Low levels of a sum of two powers in two dimensions, bounded by tangent power laws

In the continuum in two dimensions, H = −∇² + V(r) (ħ = 1, mass ½), with V(r) = r² − 15/r^(3/2). A level (n,ℓ) has n radial nodes and angular momentum ℓ. Bound (0,0), (0,1), (1,0), (0,2), (0,3), (2,0), (1,2), (0,4) and (3,0), with errors relative to each level's kinetic energy.

Bounds are rounded outwards (lower ones down, upper ones up). Errors and gaps come from the printed numbers; errors marked "under" are worst cases, rounded up.

Here V′ = 22.5/r^(5/2) + 2r is positive, and V″ = 2 − 56.25/r^(7/2). If V is a convex function of h(r), each tangent c + a h lies below V and bounds every level from below, by min–max. Concavity gives upper bounds. Any contact radius t is valid. The tables round the best t, and give the tangent's a and c, the level in the potential a h, and the bound that results. Errors are measured from the middle of the node count's intervals, in the last table.

For h = r², rV″ − V′ = −78.75/r^(5/2) is negative, so V is concave in h. Then a = 11.25/t^(7/2) + 1 and c = −26.25/t^(3/2). The oscillator gives E ≤ c + M√a, with M = 4n + 2ℓ + 2. This is best where t³V′ = 22.5√t + 2t⁴ equals 0.5M².
level | M | t | a | c | level of a h | upper | error
(0,0) | 2 | 0.0079 | 2.56719×10⁸ | −37384.2 | 32044.9 | −5339 | 33%
(0,1) | 4 | 0.126 | 15845 | −586.9 | 503.5 | −83 | 30%
(1,0) | 6 | 0.62 | 60.95 | −53.77 | 46.84 | −6 | 33%
(0,2) | 6 | 0.62 | 60.95 | −53.77 | 46.84 | −6.9 | 26%
(0,3) | 8 | 1.32 | 5.257 | −17.31 | 18.34 | 1.1 | 22%
(2,0) | 10 | 1.78 | 2.495 | −11.1 | 15.8 | 5 | 34%
(1,2) | 10 | 1.78 | 2.495 | −11.05 | 15.80 | 4.8 | 42%
(0,4) | 10 | 1.78 | 2.4951 | −11.053 | 15.796 | 4.75 | 14%
(3,0) | 14 | 2.4 | 1.525 | −7.1 | 17.3 | 11 | 39%

For h = −1/r^(3/2), rV″ + 5V′/2 = 7r is positive, so V is convex in h. Then a = 15 + 4t^(7/2)/3 and c = 7t²/3. By scaling, E ≥ c + ε a⁴, where ε is a node-count bound for −∇² − 1/r^(3/2).
level | ε | t | a | c | level of a h | lower | error
(0,0) | −88.35 | 0.000089 | 15.000000 | 2×10⁻⁸ | −4472718.8 | −4472719 | under 0.0009%
(0,1) | −0.017801 | 0.026 | 15.0000038 | 0.0016 | −901.1765 | −901.175 | 0.0010%
(1,0) | −0.20107 | 0.0051 | 15.0000000 | 0.0001 | −10179.1688 | −10179.169 | 0.00024%
(0,2) | −0.00062845 | 0.24 | 15.00903 | 0.1344 | −31.8920 | −31.758 | 0.081%
(0,3) | −0.000074616 | 0.89 | 15.887 | 1.848 | −4.753 | −2.91 | 3.7%
(2,0) | −0.0097427 | 0.039 | 15.0000156 | 0.00355 | −493.22624 | −493.2227 | under 0.0009%
(1,2) | −0.00014243 | 0.63 | 15.2646 | 0.926 | −7.733 | −6.81 | 3.0%
(0,4) | −0.000015549 | 1.5 | 20.511 | 5.250 | −2.752 | 2.49 | 10%
(3,0) | −0.0013079 | 0.147 | 15.001624 | 0.0504 | −66.2411 | −66.191 | 0.041%

A validated node count gives the true levels. They are shown with the gap between the best bounds above, the uncertified kinetic energy and mean radius, and the local power 1 + rV″/V′ there:
level | E between | envelope gap | ⟨T⟩ | ⟨r⟩ | power
(0,0) | −4472800 and −4472600 | 33% | 1.34×10⁷ | 0.000343 | −1.50
(0,1) | −901.149 and −901.147 | 30% | 2700 | 0.0432 | −1.50
(1,0) | −10179.10 and −10179.09 | 33% | 30500 | 0.0115 | −1.50
(0,2) | −31.6805 and −31.6804 | 26% | 96.0 | 0.331 | −1.49
(0,3) | −2.335 and −2.334 | 26% | 15.5 | 1.04 | −1.18
(2,0) | −493.22 and −493.21 | 34% | 1480 | 0.0791 | −1.50
(1,2) | −6.044 and −6.043 | 45% | 25.7 | 0.970 | −1.24
(0,4) | 3.457 and 3.458 | 24% | 9.32 | 1.61 | −0.38
(3,0) | −66.1099 and −66.1098 | 39% | 199 | 0.294 | −1.50

Of the eight steps between these levels in order of energy, the envelopes prove (0,2) < (1,2) and (0,3) < (0,4).